Bounds from closed walks for the Hubbard model on a two-dimensional net with four-rings, hexagons and three sites per cell at n = 1

Spin-½ electrons move on an infinite two-dimensional lattice with sites A, B and C in each cell. Each cell's bonds, with the far end's cell offset in brackets, are of five types:
  α: B–C, with t = 1
  β: A–B(0,1), with t = 1
  γ: C–C(0,1), with t = 1
  δ: B–C(1,1), with t = 1
  ζ: A–C, with t = 2
Coordination numbers are 2 for A, 3 for B, and 5 for C.

  H = −Σ_bonds t T_ij + Σ_sites U d_i,

with T_ij = Σ_σ (c†_iσ c_jσ + h.c.), n_i = n_i↑ + n_i↓ and d_i = n_i↑ n_i↓. Here U = 2. There is n = 1 electron per site, and e is the ground-state energy per site. What do closed walks prove about e and ⟨d⟩?

Bounds are rounded outwards (lower ones down, upper ones up). Gaps come from the printed bounds, as does the percentage after “at least”, which is rounded down.

The Langer–Mattis bound. The lattice is bipartite, so averaging over particle–hole conjugation makes every ⟨n_iσ⟩ = ½. Then b_iσ = (2n_i,−σ − 1)c_iσ has {b, b†} = 1 and ⟨{c, b†}⟩ = 0, so c and b obey Pauli's principle as two orbitals would. Since d = (c†b + b†c)/4 + n_σ/2, H is quadratic in them apart from U/4 per site, and a level ε of the hopping matrix gives the block [[ε, 0.25], [0.25, 0]] for each spin. Filling the negative levels gives
  e ≥ 0.5 − avg √(ε² + 0.25),
where avg is the mean over that matrix's spectrum. The Fermi sea in a staggered magnetic field ±Δ has ⟨d_i⟩ = ¼ − m_i², m_i being its staggered shift of ⟨n_i↑⟩. With |U|m² ≥ 2Δm − Δ²/|U|,
  e ≤ 0.5 + Δ²/2 − avg √(ε² + Δ²).

At wave vector k the levels solve ε³ + (2 cos k₂)ε² − (7 + 2 cos(k₁ + k₂))ε + 2 cos k₂ + 4 cos(k₁ + 2k₂) = 0. Let w count the walks of j steps to each site, weighted by the product of their t. Then Σw², averaged over the start, is M_2j = avg ε^2j.
  From A, by j:
    1: 2 on C; 1 on B(0,1). Σw² = 5.
    2: 5 on A; 3 on C(0,1); 2 on B(−1,−1), C(0,−1), B; 1 on C(1,2). Σw² = 47.
    3: 19 on C; 9 on B(0,1); 6 on A(0,−1), A(0,1); 3 on B(−1,0), C(0,2), C(1,1); 2 on A(−1,−2), B(−1,−2), C(−1,−1), C(0,−2), B(0,−1), A(1,2); 1 on B(1,2), C(1,3). Σw² = 567.
    4: 47 on A; 46 on C(0,1); 37 on C(0,−1); 28 on B; 23 on B(−1,−1); 18 on C(1,2); 10 on B(0,2); 8 on C(−1,−2); 7 on A(−1,−1), A(1,1); 6 on A(0,−2), A(0,2); 5 on C(−1,0), C(1,0); 3 on 4 sites; 2 on 6 sites; 1 on C(1,4), C(2,3). Σw² = 7777.
  From B, by j:
    1: 1 on A(0,−1), C, C(1,1). Σw² = 3.
    2: 3 on C(0,−1), B; 2 on A, A(1,1); 1 on B(−1,−1), C(0,1), C(1,0), B(1,1), C(1,2). Σw² = 31.
    3: 12 on C; 10 on C(1,1); 9 on A(0,−1); 4 on B(0,−1), B(0,1); 3 on B(−1,−2), C(0,−2), A(1,0), B(1,2); 2 on A(0,1), A(1,2); 1 on A(−1,−2), C(−1,−1), B(−1,0), C(0,2), C(1,−1), B(1,0), C(1,3), C(2,2). Σw² = 409.
    4: 40 on C(0,−1); 31 on B; 28 on A; 23 on A(1,1); 22 on 3 sites; 14 on B(−1,−1), B(1,1); 10 on A(0,−2); 6 on C(−1,−2); 4 on 3 sites; 3 on 6 sites; 2 on 5 sites; 1 on 7 sites. Σw² = 5983.
  From C, by j:
    1: 2 on A; 1 on B(−1,−1), C(0,−1), B, C(0,1). Σw² = 8.
    2: 8 on C; 3 on A(0,−1), B(0,1); 2 on A(0,1); 1 on A(−1,−2), B(−1,−2), C(−1,−1), B(−1,0), C(0,−2), B(0,−1), C(0,2), C(1,1). Σw² = 94.
    3: 19 on A; 17 on C(0,−1), C(0,1); 12 on B; 10 on B(−1,−1); 4 on C(−1,−2), C(1,2); 3 on A(−1,−1), A(0,−2), B(0,2); 2 on C(−1,0), A(0,2), C(1,0), A(1,1); 1 on B(−2,−2), A(−1,−3), B(−1,−3), B(−1,1), C(0,−3), B(0,−2), C(0,3), B(1,1). Σw² = 1266.
Carried on to j = 6, this gives M_2 = (5 + 3 + 8)/3 = 16/3, M_4 = (47 + 31 + 94)/3 = 172/3, M_6 = (567 + 409 + 1266)/3 = 2242/3, M_8 = (7777 + 5983 + 18428)/3 = 32188/3, M_10 = 489806/3 and M_12 = 7752538/3.

In x = ε², the square root has negative even derivatives and positive odd ones. So Gauss's quadrature overestimates its mean, and Radau's, with an extra node at x = 0, underestimates it.
  One Gauss node, at M_2: e ≥ 0.5 − √(16/3 + 0.25) ≥ −1.8630.
  One Radau node, at M_4/M_2 = 10.75 with weight M_2²/M_4 = 64/129, and Δ = 0.6: 0.5 + 0.18 − (65/129) × 0.6 − (64/129)√(10.75 + 0.36) gives e ≤ −1.2759.
More nodes are zeros of the orthogonal polynomials P_(j+1) = εP_j − a_j P_(j−1), with a_j = 16/3, 65/12, 1179/260, 45059/8515, ≈4.4504, ≈5.6183. Numbers marked ≈ are rounded from exact fractions, which the later steps use. An equation with ≈ has rounded coefficients, and the nodes solve the exact one. Each sum is of weight × square root, and its bound is certified from unrounded values.
  Gauss, to M_6: 130x² − 1987x + 3144 = 0 at 1.79250 and 13.49212; 0.69735 × 1.42916 + 0.30265 × 3.70704 ≈ 2.11856, so e ≥ −1.6186.
  Radau, to M_8, Δ = 0.47: 524x² − 10782x + 42481 = 0 at 5.31064 and 15.26570; 0.35356 × 0.47000 + 0.45555 × 2.35192 + 0.19089 × 3.93530 ≈ 1.98880, so e ≤ −1.3783.
  Gauss, to M_10: 861x³ − 21548x² + 128369x − 92670 = 0 at 0.83505, 7.92241 and 16.26925; 0.52294 × 1.04166 + 0.34322 × 2.85874 + 0.13384 × 4.06439 ≈ 2.06988, so e ≥ −1.5699.
  Radau, to M_12, Δ = 0.41: x³ − 30.645x² + 264.7x − 563.11 ≈ 0 at 3.171135, 10.400787 and 17.073093; 0.285984 × 0.410000 + 0.374071 × 1.827357 + 0.248313 × 3.250982 + 0.091632 × 4.152252 ≈ 1.988555, so e ≤ −1.4045.
Walks of 16 steps give −1.5516 ≤ e ≤ −1.4134, and of 24 steps give −1.5430 ≤ e ≤ −1.4221, and of 32 steps give −1.5417 ≤ e ≤ −1.4254, in <0.1 s. By Radau's rule the lower formula is at most −1.5406.

Anderson's bound instead spreads one cell of H − μN over equivalent terms of an operator h on the sites B00 A10 C10 A11 B11 C11, numbered from 1, and takes its lowest level over all particle numbers. Sites are named by position, so B10 is site B of cell (1,0). The best weights, at μ = 1, round to
  h = −T_56 − T_25 − T_36 − T_16 − 0.91 T_23 − 1.09 T_46 + 2.11 d_2 − 0.11 d_4 + 0.56 d_1 + 1.44 d_5 − 0.76 d_3 + 2.76 d_6 − 1.05 n_2 + 0.05 n_4 − 0.28 n_1 − 0.72 n_5 + 0.38 n_3 − 1.38 n_6.
With 0, 1, 2, … electrons the lowest levels are about 0.00, −3.13, −5.78, −7.07, −8.01, −8.080, −8.079, −8.080, −8.01, −7.07, −5.78, −3.13, 0.00. The proved minimum gives e ≥ [−8.0802 + 1 × 3]/3 = −1.6934. A separate certificate, not shown, has less rounded coefficients, and its own minimum over all particle numbers gives −1.6931.
Below, U varies, and the best bounds' gap is relative to |upper bound|.
U | Langer–Mattis | cluster | upper bound | gap
0.5 | −1.8129 | −1.9897 | −1.7808 | 1.8%
1 | −1.7115 | −1.8830 | −1.6599 | 3.1%
2 | −1.5417 | −1.6931 | −1.4254 | 8.2%
4 | −1.2812 | −1.3764 | −1.0369 | 24%
8 | −0.9369 | −0.9463 | −0.6170 | 52%
The cluster is better in no row. At large U the two formulas tend to −(32/3)/|U| and −(16/3)/|U|.

At U = 2, a Hartree–Fock state in a doubled cell (local spins up to 0.27, hardly any net spin) improves the upper bound to −1.4362, so at least 9% of the gap between the two 32-step bounds lies on the upper side. Thus −1.5417 ≤ e ≤ −1.4362. The lower bound comes from walks of 32 steps, by a separate certificate that is not shown. Since e is concave in U with slope ⟨d⟩, the chord to U = 8 gives ⟨d⟩ ≥ (−0.9369 + 1.4362)/6 ≥ 0.083, and that to U = 0 gives ⟨d⟩ ≤ (−1.4362 + 1.9294)/2 ≤ 0.247. The bound −1.9294 at U = 0 is from the same Gauss rule. Uncertified, the 32-step lower bound's slope is 0.153, and the best trial state has 0.219.